An electron in a layer with an electric field: hypervirial bounds

In effective atomic units, H = −½ d²/dz² + 0.25z acts in the 1D continuum region 0 < z < 4, with ψ = 0 on both walls. The electric force is 0.25, towards the left wall. Use moments of the density to locate E, the lowest level, and its force on the wall at z = R = 4, meaning −∂E/∂R at fixed potential.

Bounds, including intermediate ones, are rounded outwards (lower ones down, upper ones up), and the e at which the search starts is rounded down. Gaps come from the printed numbers.

With z = 4x and e = 32E, u = ψ obeys −u″ + Qu = eu, where Q = 32x. Let ∫u² dx = 1 and w = u′(1)². For g(0) = 0, the commutator with g∂ + ∂g gives ⟨Dg⟩ = g(1)w, where Dg = ½g‴ + 2(e − Q)g′ − Q′g. So
  g = x: w = 2e − 96⟨x⟩
  g = x²: w = 4e⟨x⟩ − 160⟨x²⟩
  g = x³: w = 6e⟨x²⟩ + 3 − 224⟨x³⟩
  g = x⁴: w = 8e⟨x³⟩ + 12⟨x⟩ − 288⟨x⁴⟩
  g = x⁵: w = 10e⟨x⁴⟩ + 30⟨x²⟩ − 352⟨x⁵⟩
  g = x⁶: w = 12e⟨x⁵⟩ + 60⟨x³⟩ − 416⟨x⁶⟩
  g = x⁷: w = 14e⟨x⁶⟩ + 105⟨x⁴⟩ − 480⟨x⁷⟩
  g = x⁸: w = 16e⟨x⁷⟩ + 168⟨x⁵⟩ − 544⟨x⁸⟩
If Dg > 0 inside and g(1) ≤ 0, the two sides have opposite signs, so no level has that e. Dg is linear in e, so checking two energies excludes all between. The windows below are placed knowing the levels, from local-energy bounds.

Since 0.25z ≥ 0, and the lowest level without it is at least 0.3084, E ≥ 0.3084. The search therefore starts at e = 9.

g = 2x − 7x² + 4x³ has g(1) = −1 and
  Dg = e(4 − 28x + 24x²) + 12 − 192x + 1120x² − 896x³.
At e = 9 that is 48 − 444x + 1336x² − 896x³, which stays above 5.3 on 0 < x < 1, coming closest near x = 0.21.
At e = 13 that is 64 − 556x + 1432x² − 896x³, which stays above 0.47 on 0 < x < 1, coming closest near x = 0.26.
This excludes 9 ≤ e ≤ 13.

g = 3x − 16x² + 22x³ − 10x⁴ has g(1) = −1 and
  Dg = e(6 − 64x + 132x² − 80x³) + 66 − 408x + 2560x² − 4928x³ + 2880x⁴.
At e = 13 that is 144 − 1240x + 4276x² − 5968x³ + 2880x⁴, which stays above 12 on 0 < x < 1, coming closest near x = 0.78.
At e = 18 that is 174 − 1560x + 4936x² − 6368x³ + 2880x⁴, which stays above 1.6 on 0 < x < 1, coming closest near x = 0.30.
This excludes 13 ≤ e ≤ 18.

g = 2x − 4x² − 24x³ + 77x⁴ − 80x⁵ + 29x⁶ has g(1) = 0 and
  Dg = e(4 − 16x − 144x² + 616x³ − 800x⁴ + 348x⁵) − 72 + 732x − 1760x² + 7116x³ − 22176x⁴ + 28160x⁵ − 12064x⁶.
At e = 18 that is 444x − 4352x² + 18204x³ − 36576x⁴ + 34424x⁵ − 12064x⁶, which stays above 6.8x on 0 < x < 1, coming closest near x = 0.65.
At e = 22 that is 16 + 380x − 4928x² + 20668x³ − 39776x⁴ + 35816x⁵ − 12064x⁶, which stays above 0.35 on 0 < x < 1, coming closest near x = 0.33.
This excludes 18 ≤ e ≤ 22.

g = x − 44x² + 219x³ − 305x⁴ − 106x⁵ + 598x⁶ − 498x⁷ + 135x⁸ has g(1) = 0 and
  Dg = e(2 − 176x + 1314x² − 2440x³ − 1060x⁴ + 7176x⁵ − 6972x⁶ + 2160x⁷) + 657 − 3756x + 3860x² − 13176x³ + 35550x⁴ + 59992x⁵ − 248768x⁶ + 239040x⁷ − 73440x⁸.
At e = 33 that is 723 − 9564x + 47222x² − 93696x³ + 570x⁴ + 296800x⁵ − 478844x⁶ + 310320x⁷ − 73440x⁸, which stays above 0.65 on 0 < x < 1, coming closest near x = 0.51.
At e = 39 that is 735 − 10620x + 55106x² − 108336x³ − 5790x⁴ + 339856x⁵ − 520676x⁶ + 323280x⁷ − 73440x⁸, which stays above 0.26 on 0 < x < 1, coming closest near x = 0.62.
This excludes 33 ≤ e ≤ 39.

Local-energy bounds show that the lowest level is the only one between e = 22 and 33, with the next Δ ≈ 31.0 higher. For each degree of g, linear programs extend chains of excluded windows inwards from those two values until the steps become small, each aimed part of the way to the known level and checked exactly. On what is left, any g with g(1) = 1 puts w between the extremes of Dg.
degree | new windows | e ≥ | e ≤ | gap/Δ | w ≥ | w ≤ | seconds
4 | 0 | 22 | 33 | 0.35 | 0 | 20 | 0.06
6 | 3 | 22 | 33 | 0.35 | 3 | 19 | 0.1
8 | 9 | 23.5 | 25.5 | 0.065 | 6.5 | 8.9 | 0.2
10 | 13 | 24.71 | 24.87 | 0.0052 | 7.95 | 8.13 | 0.4
12 | 14 | 24.7647 | 24.7714 | 2.2e-4 | 8.0145 | 8.0209 | 0.5
14 | 12 | 24.76786 | 24.76848 | 2.0e-5 | 8.01757 | 8.01823 | 0.6
The best of these give 0.773995 ≤ E ≤ 0.774015, and the force w/(2R³) = w/128 lies between 0.0626372 and 0.0626425.

The eigenfunction has e ≈ 24.768, ⟨x⟩ ≈ 0.4325 and ⟨x²⟩ ≈ 0.2177 (uncertified), so the first relation reads w ≈ 49.536 − 41.520 ≈ 8.02.